Two electrons in an oblate quantum dot

Two electrons in a trap with frequencies 1, 1 and 3 have the relative Hamiltonian H = p² + ¼[x² + y² + 9z²] + λ/r on ℝ³, in oscillator units, with λ = 9. E₁ ≤ E₂ ≤ … are its triplet levels that are even in z, with angular momentum 1 about that axis.

Bounds, including ρ, are rounded outwards (lower ones down, upper ones up). Gaps come from the printed numbers.

At λ = 0, the levels 3(i + ½) + (j + 1), with i even and j = 1, 3, …, begin with 3.5 at (0, 1), 5.5 at (0, 3), 7.5 at (0, 5), 9.5 at (0, 7), 9.5 at (2, 1) and 11.5 at (0, 9). The tangent 9/r ≥ 13.5/2.89 − 4.5r²/2.89³ takes 0.745725 off each squared trap frequency, leaving modes 2.87303 and 0.50426. So E₁ ≥ 7.116 from 4.67128 + 0.5 × 2.87303 + 2 × 0.50426 and E₂ ≥ 8.124 from 4.67128 + 0.5 × 2.87303 + 4 × 0.50426.

Trial functions are rᵏ Y(l, m = 1) exp(−0.425r²), with θ the angle from the z axis and |l| ≤ k ≤ D. H sends rᵏ to [l(l + 1) − k(k + 1)]rᵏ⁻² + λrᵏ⁻¹ + (1.7k + 2.55)rᵏ + (−0.4725 + 2 cos²θ)rᵏ⁺², and between l = 1, 3 and 5, cos²θ has diagonal 1/5, 7/15, 19/39 and couplings √(8/175) and √(40/693).

Levels rise with λ, and if Eₙ₊₁ ≥ ρ, a state with mean η < ρ and variance σ² proves Eₙ ≥ η − σ²/(ρ − η). So start from E₆ ≥ 11.5, and raise λ while the Ritz value of E₅ (D = 28) stays under that.
λ | Ritz values just below η | η − σ²/(ρ − η) | from here on
4.25 | 5.65, 7.46, 9.31, 11.17 | 11.4125 − (7.8×10⁻⁷)/(11.5 − 11.4125) | E₅ ≥ 11.412
4.75 | 5.87, 7.67, 9.51 | 11.3587 − (1.2×10⁻⁵)/(11.412 − 11.3587) | E₄ ≥ 11.358

At λ = 9, take ρ = 11.358. On the lowest three Ritz vectors, each negative eigenvalue μ of H − ρ against (H − ρ)² gives one of Lehmann's lower bounds ρ + 1/μ, from E₃ down. E₁'s gap is relative to its Coulomb shift 4.07.
D | functions | E₃ | E₂ | E₁ | σ² for E₁ | gap | time
4 | 6 | [7.90, 15.18] | [−9.86, 11.03] | ≤ 8.023 | 2.5 | – | 5 ms
6 | 12 | [8.65, 12.91] | [7.17, 9.93] | ≤ 7.684 | 0.97 | – | 7 ms
8 | 20 | [9.16, 11.84] | [7.51, 9.52] | ≤ 7.593 | 0.29 | – | 10 ms
12 | 42 | [9.35, 11.19] | [7.57, 9.34] | [5.33, 7.57] | 0.013 | 55% | 20 ms
16 | 72 | [10.76, 11.12] | [9.3202, 9.3251] | [7.568253, 7.568346] | 0.00033 | 0.0023% | 40 ms
24 | 156 | [11.10825, 11.10870] | [9.3246784, 9.3246808] | [7.568334328, 7.568334352] | 8.6×10⁻⁸ | 5.9×10⁻⁷% | 0.098 s
For E₁ alone, ρ = 8.124 would have served too. E₁'s trial state has weights 0.7138, 0.2237, 0.0515, 0.0093, 0.0014, 0.0002 in l = 1, 3, 5, 7, 9, 11, and under 0.0001 in each other l.